Magnetization curves of an Ising model on the ABC-stacked kagome lattice, with J₁, J₂ and J₃′

The infinite ABC-stacked kagome lattice has sites (3,0,0), (1,1,0), (0,1,1), repeated with periods (2,0,1), (0,2,−1) and (−2,2,1), with metric R² = x² + xy + y² + 4z². Each site has a spin σ = ±1, and H = Σ J σᵢσⱼ, counting each pair once, with couplings labelled by symmetry class.

class | R² | example | pairs per site
1 | 3 | (3,0,0) to (1,1,0) | 2
2 | 5 | (1,1,0) to (0,1,1) | 2
3′ | 8 | (0,3,0) to (0,1,1) | 1

Bound the least energy per site E₀ at each magnetization M from 0 to 1, for (J₁, J₂, J₃′) = (12, −1, 3), (5, 2, 2) and (10, 1, 5).

With spatial averages M = ⟨σ⟩ and C = ⟨σᵢσⱼ⟩, the energy per site is E = 2J₁C₁ + 2J₂C₂ + J₃′C₃′. An inequality that holds in every state of a small cluster can be averaged over all the cluster's symmetry images. That makes it a linear constraint on these moments in any configuration, periodic or not. Below, a, b, c, … are the values on a cluster's sites, in order, and brackets give the classes of their pairs. Coexisting domains of two structures attain the chord between their points (M, E). Kanamori's method proves a chord to be E₀ by writing E minus the chord as a sum of nonnegative terms.

For (12, −1, 3), E = 24C₁ − 2C₂ + 3C₃′. A search of periodic cells suggests these structures, with moments (M, C₁, C₂, C₃′):
I: σ = −1 only where y + z ≡ 0 mod 2 (6-site cell); (0, −1/3, 1/3, −1); E = −35/3
II: σ = −1 only at (1,0,−1), (1,1,0), (0,1,1), (1,0,2), (1,1,3), with periods (2,2,0), (−2,4,0), (0,2,5) (15-site cell); (1/3, −1/3, 1/3, −1/3); E = −29/3
III: σ = +1 everywhere; (1, 1, 1, 1); E = 25

On the pair a (0,3,0), b (0,1,1) [in class 3′], L₁ = ⟨(1−a)(1−b)⟩ = 1 − 2M + C₃′ ≥ 0.
On the triangle a (1,1,0), b (0,1,1), c (1,2,1) [bc in class 1; ab, ac in 2], ⟨(b+c−a)²⟩ = 3 + 2C₁ − 4C₂ ≥ 1, as the sum is odd, so L₂ = 1 + C₁ − 2C₂ ≥ 0.
On (2,−1,0), (3,0,0), (1,1,0) [all pairs in class 1], (a+b+c)² ≥ 1 gives L₃ = 1 + 3C₁ ≥ 0.
Chord I–II is exact, as E − (6M − 35/3) = 3L₁ + L₂ + (23/3)L₃ ≥ 0.
On (3,0,0), (1,1,0) [in class 1], L₄ = ⟨(1−a)(1−b)⟩ = 1 − 2M + C₁ ≥ 0.
Chord II–III is exact, as E − (52M − 27) = 3L₁ + L₂ + 23L₄ ≥ 0.

So in a field, with energy E − hM, M = 0 for 0 < h < 6, M = 1/3 for 6 < h < 52 and M = 1 for h > 52. A linear program at fixed M also bounds E₀, starting from the range that the one-site moment leaves each term alone (Fréchet's inequalities). The table gives its bound at the M of I and II as larger clusters are admitted, and the worst gap there, relative to the 112/9 by which II beats a random arrangement with the same M, which has E = 25/9.

M | 0 | 1/3 | gap
each term alone (Fréchet) | −29 | −11 | 139%
plus L on ≤ 3 sites | −35/3 | −29/3 | 0

For (5, 2, 2), E = 10C₁ + 4C₂ + 2C₃′. The candidates are:
IV: σ = −1 only at (1,1,0), (1,0,2), (1,1,3), with periods (2,2,0), (−2,4,0), (0,2,2) (6-site cell); (0, −1/3, −1/3, 1/3); E = −4
V: σ = −1 only where x + y ≡ 0 mod 2 (3-site cell); (1/3, −1/3, −1/3, 1); E = −8/3
VI: σ = −1 only at (1,1,0), with periods (2,2,0), (−2,4,0), (0,2,2) (6-site cell); (2/3, 1/3, 1/3, 1/3); E = 16/3
III: M = 1, E = 16

On the octahedron a (1,1,0), b (−1,2,0), c (0,3,0), d (0,1,1), e (1,2,1), f (−1,3,1) [ab, ac, bc, de, df, ef in 1; ad, ae, bd, bf, ce, cf in 2; af, be, cd in 3′], ⟨(a+b+c+d+e+f−1)²⟩ = 7 − 12M + 12C₁ + 12C₂ + 6C₃′ ≥ 1, so L₅ = 1 − 2M + 2C₁ + 2C₂ + C₃′ ≥ 0.
Chord IV–V is exact, as E − (4M − 4) = 2L₃ + 2L₅ ≥ 0.
On the sites of L₅, ⟨(a+b+c+d+e+f−3)²⟩ = 15 − 36M + 12C₁ + 12C₂ + 6C₃′ ≥ 1, so L₆ = 7 − 18M + 6C₁ + 6C₂ + 3C₃′ ≥ 0.
Chord V–VI is exact, as E − (24M − 32/3) = 6L₄ + (2/3)L₆ ≥ 0.
On (1,1,0), (0,1,1) [in class 2], L₇ = ⟨(1−a)(1−b)⟩ = 1 − 2M + C₂ ≥ 0.
Chord VI–III is exact, as E − (32M − 16) = 2L₁ + 10L₄ + 4L₇ ≥ 0.
So M = 0 for 0 < h < 4, M = 1/3 for 4 < h < 24, M = 2/3 for 24 < h < 32 and M = 1 for h > 32.

For (10, 1, 5), E = 20C₁ + 2C₂ + 5C₃′. The candidates are:
I: M = 0, E = −11
II: M = 1/3, E = −23/3
VI: M = 2/3, E = 9
III: M = 1, E = 27

Chord I–II is exact, as E − (10M − 11) = 4L₂ + 2L₃ + 5L₅ ≥ 0.
Chord II–VI is exact, as E − (50M − 73/3) = 4L₁ + 18L₄ + (1/3)L₆ ≥ 0.
Chord VI–III is exact, as E − (54M − 27) = 5L₁ + 20L₄ + 2L₇ ≥ 0.
So M = 0 for 0 < h < 10, M = 1/3 for 10 < h < 50, M = 2/3 for 50 < h < 54 and M = 1 for h > 54. At M = 0 the linear program's bound, with Fréchet's inequalities always kept, drops from −11 to −15 without L₃ and −37/3 without L₅. No other single L matters there.

The searches whose results were kept took under 0.01 s, with candidate clusters and inequalities already listed.